Nine bosons on Haldane's sphere at 2l = 8 with V₀ and V₂ repulsion

N = 9 bosons share the 9 orbitals of one Landau level on a sphere, a finite shell with l = 4. That is the value 2l = (4/3) N − 4 of Jain's ν = 3/4 state. With n_m the number of pairs of angular momentum 2l − m (m even), and Haldane's pseudopotentials V_m as coefficients,
H = n₀ + 0.5 n₂.
Bound the ground-state energy E.

Bounds are rounded outwards (lower ones down, upper ones up), and the certificate's constant down. Gaps come from the printed numbers.

The 5 numbers n_m ≥ 0 sum to 36. Spread evenly over the pair states they give 18.80, the mean energy of all 24,310 states. The occupations 300000600 of the L_z orbitals give E ≤ 13.68. An unrestricted condensate (50 ms) gives E ≤ 14.93. The best vector in 910 occupation states (20 ms) gives E ≤ 11.26. Gaps to the best upper bound are given as shares of the 7.54 gained below that mean.

Minimizing ⟨H⟩ over mean n_m, under conditions that every state obeys, bounds E from below. The rank-k density multipole has the square G_k = 9 + 2 Σ R_k(m) n_m ≥ 0, where the 6j symbol in R_k(m) = 9(−1)^m{4 4 8−m; 4 4 k} makes it a polynomial in x = (8 − m)(9 − m)/40 − 1: R₁ = x, R₂ = (120 x² + 3 x − 40)/77.
With G₁ alone, the minimum 10.38 has n₀ = 135/13 and n₄ = 333/13, where R₁ ≈ 0.800, −0.500 and G₁ = 0. Dually, with rounded multipliers, every V_m ≥ 0.3846 + 0.7692 R₁, and Σ R_k n_m ≥ −4.5, so E ≥ 36·0.3846 − 4.5·0.7692 ≥ 10.38.
With G₁, …, G₄ alone, the minimum 10.46 has n₀ ≈ 9.96, n₂ ≈ 1.01 and n₄ ≈ 25.03, where R₄ ≈ 0.098, 0.360, −0.233 and G₁ = G₄ = 0. Dually, again with rounded multipliers, every V_m ≥ 0.4025 + 0.7260 R₁ + 0.1697 R₄, so E ≥ 36·0.4025 − 4.5·0.8957 ≥ 10.45.
With G₁, …, G₅ alone, the minimum 10.73 has n₀ = 549/65, n₂ = 252/55 and n₄ ≈ 22.97, where R₅ ≈ 0.028, 0.421, −0.290 and G₁ = G₅ = 0.
Each row gives the bound, and the multipole that its minimum violates most, both from unrounded n_m.
conditions | E ≥ | gap | worst multipole | time
G_k, k ≤ 1 | 10.38 | 12% | G₅ = −5.3 | <1 ms
G_k, k ≤ 2 | 10.38 | 12% | G₅ = −5.3 | <1 ms
G_k, k ≤ 3 | 10.38 | 12% | G₅ = −5.3 | <1 ms
G_k, k ≤ 4 | 10.46 | 11% | G₅ = −4.1 | <1 ms
G_k, k ≤ 5 | 10.73 | 7.0% | all ≥ 0 | <1 ms

A rounded certificate for the full linear program subtracts
0.368 G₁ + 0.067 G₅
from H, leaving the constant −3.9150 and pair energies ≥ 0.4067. So E ≥ 36·0.4067 − 3.9150 ≥ 10.72. The best trial state's excess of 0.54 over that sits, by unrounded values, in G₅ (53%) and n₆ (45%), with the other 2% in smaller terms. The unrounded certificate, which isn't printed, proves the stronger 10.73.

In all, 10.73 ≤ E ≤ 11.26, with the lower bound from the unrounded certificate.

The mean n_m at each optimum, and the structure factor from all the unrounded n_m (uncertified):
m | x | spread evenly | linear program | best trial
0 | 0.80 | 13.60 | 8.45 | 8.19
2 | 0.05 | 10.40 | 4.58 | 6.13
4 | −0.50 | 7.20 | 22.97 | 20.22
6 | −0.85 | 4.00 | 0 | 1.46
8 | −1.00 | 0.80 | 0 | 0.01
G_k/9 for k = 1, …, 8, linear program: 0, 0.67, 3.74, 0.36, 0, 3.06, 3.05, 1.51.
Best trial: 0.00, 0.74, 3.31, 0.57, 0.46, 2.75, 2.91, 1.61.

With the same H and other fluxes:
2l | E ≥ | E ≤
6 | 15.55 | 16.35
7 | 13.37 | 13.81
8 | 10.73 | 11.26
9 | 9.16 | 10.23
The cusp E(7) + E(9) − 2E(8) lies between 0.01 and 2.58, so it is positive.